Exactly solvable pieces for the spin-1 Heisenberg model on the plaquette square lattice, J = (1, 1/3)

Spins 1 sit on the infinite plaquette square lattice. Its 2D cell has four sites (A1 to A4), and A2(0,−1) is A2 shifted by (0,−1) cells. Each cell's eight bonds form two symmetry classes:
class 1, J₁ = 1: A1–A2, A1–A4, A2–A3, A3–A4 (making squares)
class 2, J₂ = 1/3: A1–A2(0,−1), A1–A4(−1,0), A2–A3(−1,0), A3–A4(0,1) (making squares)
H = Σ J Sᵢ·Sⱼ counts each bond once, with ħ = 1. Bound the ground-state energy per site, e.

Decimal bounds are rounded outwards (lower ones down, upper ones up). Gaps and percentages come from the printed numbers.

Let cₖ be the mean of ⟨S·S⟩ over class k. The classes have 1 and 1 bonds per site, so e = c₁ + (1/3)c₂. An operator inequality on a small piece, averaged over its symmetry copies, constrains c₁ and c₂ in any state. Minimizing e under such constraints gives a lower bound. A piece's sites are numbered as listed, and a sum of spins shares its letter with its quantum number.

Single bonds allow −2 ≤ c₁, c₂ ≤ 1, so e ≥ −8/3, with the optimum c = (−2, −2).

Stars.
(a) On the two-arm star {A1, A2, A4}, K = S₂+S₃ and T = S₁+K give S₁·K = (1/2)T(T+1) − (1/2)K(K+1) − 1, with minimum −3 at (K, T) = (2, 1) (next −2 at (1, 0), then −1 at (1, 1) and (2, 2)). Its two bonds of class 1 give 2c₁ ≥ −3, which the last optimum's −4 violates.
(b) On the three-arm star {A1, A2, A4, A2(0,−1)}, K = S₂+S₃+S₄ and T = S₁+K give S₁·K = (1/2)T(T+1) − (1/2)K(K+1) − 1, with minimum −4 at (K, T) = (3, 2) (next −3 at (2, 1), then −2 at (1, 0)). Its bonds 1–2, 1–3 (class 1) and 1–4 (class 2) give 2c₁ + c₂ ≥ −4, which the last optimum's −6 violates.
By (a) and (b), e = (1/6)(2c₁) + (1/3)(2c₁ + c₂) ≥ −1/2 − 4/3 = −11/6, now at c = (−3/2, −1).

Complete multipartite pieces.
(c) On the square {A1, A3, A2, A4} (opposite corners first), K = S₁+S₂, L = S₃+S₄ and T = K+L give K·L = (1/2)T(T+1) − (1/2)L(L+1) − (1/2)K(K+1), with minimum −6 at (K, L, T) = (2, 2, 0) (next −5 at (2, 2, 1)). Its four bonds of class 1 give 4c₁ ≥ −6, which the last optimum's −6 just meets.
They gain nothing, as c = (−3/2, −1) still satisfies all 3 inequalities kept for these pieces. The others are 2c₁ + 2c₂ ≥ −6, from equal weights on the square {A1, A3(−1,0), A2, A4(−1,0)} (opposite corners first); and 4c₂ ≥ −6, from equal weights on the square {A1, A3(−1,−1), A2(0,−1), A4(−1,0)} (opposite corners first).

Trial states give upper bounds.
Put A2 and A4 down and A1 and A3 up in every cell. Then 4 of 4 and 4 of 4 bonds are antiparallel, so c = (−1, −1) and e ≤ −4/3 < −1.3333.
On each antiparallel bond of class 1, with i up and j down, now apply exp(−2iθ SˣᵢSʸⱼ), and write s = sin θ, u = cos θ. These gates commute, and a partner of spin S shortens a site's mean spin by u^(2S). Summing 2S over a site's partners gives m = 4. With g = uᵐ⁻¹, a gated bond's ⟨S·S⟩ is multiplied by gᵢgⱼ + s(gᵢ + gⱼ), and any other's by u^(2S) for each partner that its ends don't share:
  c₁ = −u⁶ − 2su³
  c₂ = −u⁸
At s = 0.21, c ≈ (−1.26597, −0.83493) and e ≤ −1.5442.
Or isolate the square {A1, A3, A2, A4}, repeated in every cell. Rotation-averaged ground states make all other bonds vanish. On {A1, A3, A2, A4}, the levels are those of (c). So e ≤ (−6)/4 = −3/2 = −1.5.

Each row keeps the pieces above it, except in the last column. Gaps run from the exact fractions above to the −1.5442 of the gated state, relative to its magnitude.
pieces added | inequalities kept for these pieces (the strongest for each left side) | e ≥ | gap | e ≥ from these and single bonds
single bonds | 4 | −2.6667 | 73% | −2.6667
stars | 5 | −1.8334 | 19% | −1.8334
complete multipartite pieces | 3 | −1.8334 | 19% | −2.0000
The last column also rests on:
  for complete multipartite pieces, e = (1/6)(4c₁) + (1/6)(2c₁ + 2c₂) ≥ −1 − 1 = −2
Of the inequalities kept in all rows together, three aren't printed above, as no bound in the table needs them.

So −1.8334 ≤ e ≤ −1.5442. The gated state leaves slack 0.4681 in (a) and 0.6331 in (b). Multiplied by 1/6 and 1/3, that is 27% and 73% of the gap of 0.2892. With e ≤ −1.5442, single bonds and the lettered inequalities force −1.500 ≤ c₁ ≤ −0.877; c₂ ≤ −0.132.

Varying J₂ alone also uses:
  c₁ + 2c₂ ≥ −4, from equal weights on the three-arm star {A1, A2, A2(0,−1), A4(−1,0)}
  2c₁ + 2c₂ ≥ −5, from equal weights on the four-arm star {A1, A2, A4, A2(0,−1), A4(−1,0)}
The bound is then a broken line:
J₂ | optimal c | e ≥
0 to 1 | (−3/2, −1) | −3/2 − J₂
1 to 2 | (−1, −3/2) | −1 − (3/2)J₂